Quantum Max Cut on a graph with 8 vertices and 12 edges, with weights

On 8 qubits, hᵢⱼ = (1 − SWAPᵢⱼ)/2 projects on a singlet. Bound the top eigenvalue λ of Σ w hᵢⱼ over the 12 edges:
w = 3 on 3–4, 7–8
w = 2 on 1–2, 5–6, 6–8
w = 1 on 1–7, 2–3, 2–6, 3–5, 4–5, 4–8, 6–7

Bounds are rounded outwards (lower ones down, upper ones up). Percentages come from the printed bounds, and the share of λ that the matching achieves is rounded down.

Any state's score bounds λ from below. A maximum cut, {1,3,6,8} | {2,4,5,7}, misses 4–5, 6–8, and scores 16/2 as a product state. Singlets on the matching 1–2, 3–4, 5–6, 7–8 leave 1/4 on the other edges, and score 10 + 9/4 = 12.25.

From above, a star of d edges has Σh ≤ (d+1)/2, so the positive parts of 2⟨h⟩ − 1 form a fractional matching. Its dual, yᵢ + yⱼ ≥ w with y = 3 on {4}, 2 on {2,7} and 1 on {5,6,8} (0 elsewhere), gives λ ≤ (19 + 10)/2 = 14.5.

Squares of Hermitian operators are nonnegative, and expand by h² = h and {hᵢⱼ, hᵢₖ} = (hᵢⱼ + hᵢₖ − hⱼₖ)/2.
  (5 − 4h₁₂ − 2h₁₇)² = 25 − 20h₁₂ − 12h₁₇ − 4h₂₇, weight 26
  (4 − 3h₁₂ − (h₂₃ + h₂₆))² = 16 − 12h₁₂ − 5(h₂₃ + h₂₆) − 1.5(h₁₃ + h₁₆) − 0.5h₃₆, weight 9
  (7 − 2h₂₃ − 6h₃₄)² = 49 − 18h₂₃ − 42h₃₄ − 6h₂₄, weight 15
  (7 − 2h₂₆ − 6h₅₆ − h₆₈)² = 49 − 17h₂₆ − 39h₅₆ − 9h₆₈ − 6h₂₅ − h₂₈ − 3h₅₈, weight 16
  (5 − (h₄₈ + h₆₈) − 4h₇₈)² = 25 − 6.5(h₄₈ + h₆₈) − 20h₇₈ − 0.5h₄₆ − 2(h₄₇ + h₆₇), weight 10
  (9 − 3h₄₈ − 2h₆₈ − 7h₇₈)² = 81 − 31.5h₄₈ − 22h₆₈ − 59.5h₇₈ − 3h₄₆ − 10.5h₄₇ − 7h₆₇, weight 8
  (3 − 2(h₃₄ + h₃₅ + h₄₅))² = 9 − 6(h₃₄ + h₃₅ + h₄₅), weight 53
  (3 − 2(h₆₇ + h₆₈ + h₇₈))² = 9 − 6(h₆₇ + h₆₈ + h₇₈), weight 41
The weighted sum is ≥ 0, with constant 26×25 + 9×16 + 15×49 + 16×49 + 10×25 + 8×81 + 53×9 + 41×9 = 4057. Dropping non-edges, each coefficient of −h should reach 316w:
  1–2: 26×20 + 9×12 = 628, short by 4
  1–7: 26×12 = 312, short by 4
  2–3: 9×5 + 15×18 = 315, short by 1
  2–6: 9×5 + 16×17 = 317
  3–4: 15×42 + 53×6 = 948
  3–5: 53×6 = 318
  4–5: 53×6 = 318
  4–8: 10×6.5 + 8×31.5 = 317
  5–6: 16×39 = 624, short by 8
  6–7: 10×2 + 8×7 + 41×6 = 322
  6–8: 16×9 + 10×6.5 + 8×22 + 41×6 = 631, short by 1
  7–8: 10×20 + 8×59.5 + 41×6 = 922, short by 26
Since h ≤ 1, λ ≤ (4057 + 44)/316 < 12.9779.

Diagonalization certifies 12.47254 ≤ λ ≤ 12.47255. Measured from the lower end, the stars are 16% off and these squares 4.1%. At level k of a hierarchy, a semidefinite program finds the best sum of squares of degree-k polynomials in Paulis or swaps:
  Pauli level 1 (28 moments): λ ≤ 15.3125, 23% off
  swap level 1 (238 moments): λ ≤ 12.4953, 0.18% off
  Pauli level 2 (238 moments, 0.1 s): λ ≤ 12.47314, 0.0048% off
  swap level 1 plus products of two edges (619 moments, 0.8 s): λ ≤ 12.47255, <0.001% off

Uncertified ⟨h⟩ at swap level 1 (in brackets, the top eigenstate): 0.96 (0.97) on 1–2, 0.36 (0.34) on 1–7, 0.37 (0.36) on 2–3, 0.34 (0.33) on 2–6, 0.97 (0.98) on 3–4, 0.25 (0.25) on 3–5, 0.26 (0.25) on 4–5, 0.36 (0.34) on 4–8, 0.97 (0.98) on 5–6, 0.18 (0.18) on 6–7, 0.35 (0.34) on 6–8, 0.96 (0.97) on 7–8. The relaxation puts 7.505 on the 21 pairs within {1,2,3,4,6,7,8}, where a total spin ≥ 1/2 allows (7 − 1)(7 + 3)/8 = 7.5. That constraint alone gives 12.4939, closing 6% of the gap.

Total spin 4 scores 0. For each lower total spin S, the top eigenvalue, and its bound from swap level 1 with ⟨hS²⟩ = S(S+1)⟨h⟩ imposed:
  S = 3, irrep [7,1], dimension 8 − 1 = 7: 4.678; bound 4.693
  S = 2, irrep [6,2], dimension 28 − 8 = 20: 8.393; bound 8.577
  S = 1, irrep [5,3], dimension 56 − 28 = 28: 10.813; bound 11.184
  S = 0, irrep [4,4], dimension 70 − 56 = 14: 12.473; bound 12.488
Only S = 0 has a bound reaching λ.

By the printed squares alone, the matching achieves 12.25/12.9779 ≥ 94.3% of λ.